Density-matrix bounds for NSeN as its N–Se bonds stretch, (10e, 9o)

The model geometry is linear, with these bond lengths in Å: each N–Se 1.61. From there N1–Se and N2–Se are set to r = 1.4, 1.61, 1.9, 2.3, 2.7, 3.2 and 4 Å, the pieces moving rigidly. At each point H is the Coulomb Hamiltonian of 10 electrons in the 9 natural orbitals of a ¹Ag CASSCF/cc-pVDZ solution, with 19 inner orbitals (8 ag, 1 b₁g, 1 b₂g, 1 b₃g, 4 b₁u, 2 b₂u, 2 b₃u) kept full. The orbitals are instead those of ¹B₂u at 2.3, 2.7, 3.2 and 4 Å. This finite model is defined by its integrals in double precision, and its lower bounds say nothing about the continuum.

Orbitals at 1.61 Å (D2h labels; main atomic weights):
1 (b₂u), 2 (b₃u): π(N–Se); Se 4p 63%, N 2p 37%
3 (b₁u): σ(N–Se); N 2p 74%, Se 4p 20%
4 (b₂g), 5 (b₃g): nonbonding π; N 2p 97%
6 (b₂u), 7 (b₃u): π*(N–Se); N 2p 63%, Se 4p 37%
8 (ag): σ*(N–Se); N 2p 67%, Se 4s 27%
9 (b₁u): σ*(N–Se); Se 4p 42%, N 2p 24%, non-valence 19%

E(r) is H's lowest singlet eigenvalue, in millihartree (mEh) from −2508.381 hartree. The correlation energy will mean its depth below Φ, the closed-shell determinant of these orbitals with most weight in that state (or the lowest, where none has any). How do the lower bounds hold up along this path, and do MP2 or coupled cluster fall below them?

Energy bounds are rounded outwards (lower ones down, upper ones up), and MP2, CCSD and CCSD(T) energies towards E. The bounds' gaps, and the percentages that follow, come from the printed numbers.

⟨H⟩ is linear in the one- and two-electron density matrices (the moments), so its minimum under conditions that every state obeys is a lower bound, here certified in interval arithmetic. The minimizing moments are called the optimum. With annihilators a, occupations n = a†a and their total N, ⟨B†B⟩ ≥ 0 for any linear combination B of monomials aa (D), a†a† (Q) or a†a (G). For aaa (T1) or a†aa (T2), the three-electron terms cancel in ⟨B†B + BB†⟩ ≥ 0. The moments are spin-invariant, and obey the sum rules ⟨X(N − 10)⟩ = ⟨XS_z⟩ = 0 for X = 1 or a†a.

Full CI gives the trial state Ψ, which is numerically exact, so the gaps below are the lower bounds' own slack.
r | state | natural occupations | weight of Φ | correlation energy | E ≤
1.4 Å | ¹Ag | 1.99 1.99 1.95 1.93 1.93 0.08 0.08 0.05 0.01 | 0.90 | 160 | −74.687
1.61 Å | ¹Ag | 1.97 1.97 1.91 1.87 1.87 0.15 0.15 0.09 0.01 | 0.83 | 232 | −232.12
1.9 Å | ¹Ag | 1.95 1.95 1.81 1.70 1.70 0.34 0.34 0.19 0.03 | 0.64 | 359 | −200.11
2.3 Å | ¹B₂u | 1.99 1.70 1.16 1.09 1.02 1.02 0.92 0.83 0.28 | < 0.01 | 441 | −166.87
2.7 Å | ¹B₂u | 2.00 1.41 1.08 1.01 1.01 1.00 0.99 0.91 0.57 | < 0.01 | 577 | −181.29
3.2 Å | ¹B₂u | 2.00 1.19 1.04 1.01 1.00 1.00 1.00 0.96 0.80 | < 0.01 | 670 | −187.991
4 Å | ¹B₂u | 2.00 1.06 1.01 1.00 1.00 1.00 1.00 0.99 0.94 | < 0.01 | 679 | −189.509
At 2.3 Å, 2.7 Å, 3.2 Å and 4 Å, Φ is a poor reference. It may lie well above the Hartree–Fock determinant, which would make the relative gaps there look smaller.

Lower bounds, with each gap as a share of the correlation energy:
r | DQ | DQG | DQG+T1 | DQG+T1+T2
1.4 Å | −1354 (800%) | −93.06 (11%) | −85.68 (6.9%) | −75.641 (0.60%)
1.61 Å | −2085 (799%) | −259.8 (12%) | −250.11 (7.8%) | −234.91 (1.2%)
1.9 Å | −2655 (684%) | −252.5 (15%) | −236.8 (10%) | −210.17 (2.8%)
2.3 Å | −3061 (656%) | −218.9 (12%) | −199.3 (7.4%) | −181.06 (3.2%)
2.7 Å | −3275 (536%) | −204.2 (4.0%) | −189.59 (1.4%) | −183.96 (0.46%)
3.2 Å | −3420 (482%) | −194.39 (0.96%) | −188.663 (0.10%) | −188.187 (0.029%)
4 Å | −3559 (496%) | −190.104 (0.088%) | −189.525 (0.0024%) | −189.517 (0.0012%)
mean seconds | 0.06 | 0.1 | 0.2 | 1.5

Next is the DQG optimum, uncertified. An eigenvalue is the least value of a condition's mean square over B with coefficients of norm 1 (– if above −10⁻⁵). At 1.9 Å, 2.3 Å, 2.7 Å and 3.2 Å another singlet is so close that the optimum may resemble a mixture of states.
r | DQG gap | largest difference from Ψ's occupations | T1 eigenvalue | T2 eigenvalue | gap closed by T1
1.4 Å | 18.373 | 0.020 | −0.0093 | −0.014 | 40%
1.61 Å | 27.68 | 0.045 | −0.013 | −0.022 | 35%
1.9 Å | 52.39 | 0.27 | −0.038 | −0.052 | 30%
2.3 Å | 52.03 | 0.45 | −0.10 | −0.15 | 38%
2.7 Å | 22.91 | 0.46 | −0.10 | −0.17 | 64%
3.2 Å | 6.399 | 0.25 | −0.14 | −0.21 | 89%
4 Å | 0.595 | 0.052 | −0.17 | −0.25 | 97%

At 1.61 Å, Ψ has the leading weights |222220000⟩ 0.825, |222111100⟩ 0.029, |222202000⟩ 0.022 (digits are occupations of that point's natural orbitals, in order). The DQG optimum violates T1, for example on orbitals 3 [σ(N–Se)] and 8, 9 [σ*(N–Se)]. For B = a₉↑a₈↑a₃↑ (braces are anticommutators), {B†, B} = n₃↑n₈↑n₉↑ + (1−n₃↑)(1−n₈↑)(1−n₉↑) = 1 − n₃↑ − n₈↑ − n₉↑ + n₃↑n₈↑ + n₃↑n₉↑ + n₈↑n₉↑ has the mean 0.002 in Ψ, but −0.005 in that optimum. Alone, this inequality gives E ≥ −259.1, closing 2.5% of the gap.

That optimum also violates T2, for example on orbitals 4, 5 [nonbonding π] and 6, 7 [π*(N–Se)]. Take B₁ = a†₄↓a₇↑a₅↑ and B₂ = a†₇↓a₇↑a₆↑.
rounded mean of | Ψ | DQG
{B₁†, B₁} = (1−n₄↓)n₅↑n₇↑ + n₄↓(1−n₅↑)(1−n₇↑) = n₄↓ − n₄↓n₅↑ − n₄↓n₇↑ + n₅↑n₇↑ | 0.065 | 0.096
{B₂†, B₂} = n₆↑n₇↑(1−n₇↓) + (1−n₆↑)(1−n₇↑)n₇↓ | 0.026 | 0.007
{B₁†, B₂} = [n₇↑ + (1−n₇↑)]a†₅↑a†₇↓a₆↑a₄↓ = a†₅↑a†₇↓a₆↑a₄↓ | −0.031 | −0.034
In the last column the cross term's size exceeds the Cauchy–Schwarz limit √(0.096×0.007) = 0.026. For B = B₁ + 3B₂, ⟨B†B + BB†⟩ = 0.096 + 9×0.007 − 6×0.034 = −0.045, against 0.113 in Ψ. Alone, this 2×2 block gains next to nothing.

At 1.9 Å, where the DQG gap is largest in mEh, Ψ has the leading weights |222220000⟩ 0.638, |222202000⟩ 0.055, |222020200⟩ 0.055. The DQG optimum violates T1, for example on orbitals 3 [σ(N–Se)] and 8, 9 [σ*(N–Se)]. For B = a₉↑a₈↑a₃↑, {B†, B} = n₃↑n₈↑n₉↑ + (1−n₃↑)(1−n₈↑)(1−n₉↑) = 1 − n₃↑ − n₈↑ − n₉↑ + n₃↑n₈↑ + n₃↑n₉↑ + n₈↑n₉↑ has the mean 0.010 in Ψ, but −0.021 in that optimum. Alone, this inequality gives E ≥ −250.1, closing 4.6% of the gap.

That optimum also violates T2, for example on orbitals 3 [σ(N–Se)], 4 [nonbonding π], 7 [π*(N–Se)] and 8, 9 [σ*(N–Se)]. Take B₁ = a†₇↑a₉↑a₈↑ and B₂ = a†₄↑a₉↑a₃↑.
rounded mean of | Ψ | DQG
{B₁†, B₁} = (1−n₇↑)n₈↑n₉↑ + n₇↑(1−n₈↑)(1−n₉↑) = n₇↑ − n₇↑n₈↑ − n₇↑n₉↑ + n₈↑n₉↑ | 0.137 | 0.120
{B₂†, B₂} = n₃↑(1−n₄↑)n₉↑ + (1−n₃↑)n₄↑(1−n₉↑) | 0.061 | 0.039
{B₁†, B₂} = [n₉↑ + (1−n₉↑)]a†₄↑a†₈↑a₇↑a₃↑ = a†₄↑a†₈↑a₇↑a₃↑ | 0.061 | 0.078
In the last column the cross term's size exceeds the Cauchy–Schwarz limit √(0.120×0.039) = 0.068. For B = B₁ − 2B₂, ⟨B†B + BB†⟩ = 0.120 + 4×0.039 − 4×0.078 = −0.036, against 0.137 in Ψ. Alone, this 2×2 block gains next to nothing.

At 4 Å, Ψ has the leading weights |211111111⟩ 0.045, |221111110⟩ 0.030, |212111101⟩ 0.026. The DQG optimum violates T1, for example on orbitals 2 [σ(N–Se)], 4 [nonbonding σ] and 9 [σ*(N–Se)]. For B = a₉↑a₄↑a₂↑, {B†, B} = n₂↑n₄↑n₉↑ + (1−n₂↑)(1−n₄↑)(1−n₉↑) = 1 − n₂↑ − n₄↑ − n₉↑ + n₂↑n₄↑ + n₂↑n₉↑ + n₄↑n₉↑ has the mean 0.037 in Ψ, but −0.074 in that optimum. Alone, this inequality, the better of two tried, gives E ≥ −190.097, closing 1.2% of the gap.

MP2, CCSD (iterated from the CISD amplitudes) and CCSD(T) are floating-point values for the same H, on the restricted Hartree–Fock solution that Φ relaxes to. A value below a lower bound is marked with the first rung that shows it. A – means that the method was not run, the reference being too poor, or did not converge. Unmarked values lie above E.
r | HOMO–LUMO gap (hartree) | MP2 | CCSD | CCSD(T)
1.4 Å | 0.64 | −79.5 < DQG+T1+T2 | −66.4 | −73.29
1.61 Å | 0.48 | −261.7 < DQG | −213.9 | −227.9
1.9 Å | 0.33 | −271.6 < DQG | −156.8 | −189.6
2.3 Å | – | – | – | –
2.7 Å | – | – | – | –
3.2 Å | – | – | – | –
4 Å | – | – | – | –
MP2 is below this H's exact energy at 1.4 Å, 1.61 Å and 1.9 Å, at 1.9 Å by at least −210.17 − (−271.6) = 61.43 mEh (17% of the correlation energy).

One point's lower bound and another's upper bound enclose E(4 Å) − E(1.61 Å), which the trial energies put at 42.611.
conditions | at least | at most | width over that
DQG | −190.104 − (−232.12) = 42.016 | −189.509 − (−259.8) = 70.291 | 66%
DQG+T1 | −189.525 − (−232.12) = 42.595 | −189.509 − (−250.11) = 60.601 | 42%
DQG+T1+T2 | −189.517 − (−232.12) = 42.603 | −189.509 − (−234.91) = 45.401 | 6.6%
DQG+T1+T2 proves that 1.61 Å is the lowest of these points in this orbital space, whereas DQG+T1 cannot rule out 1.9 Å.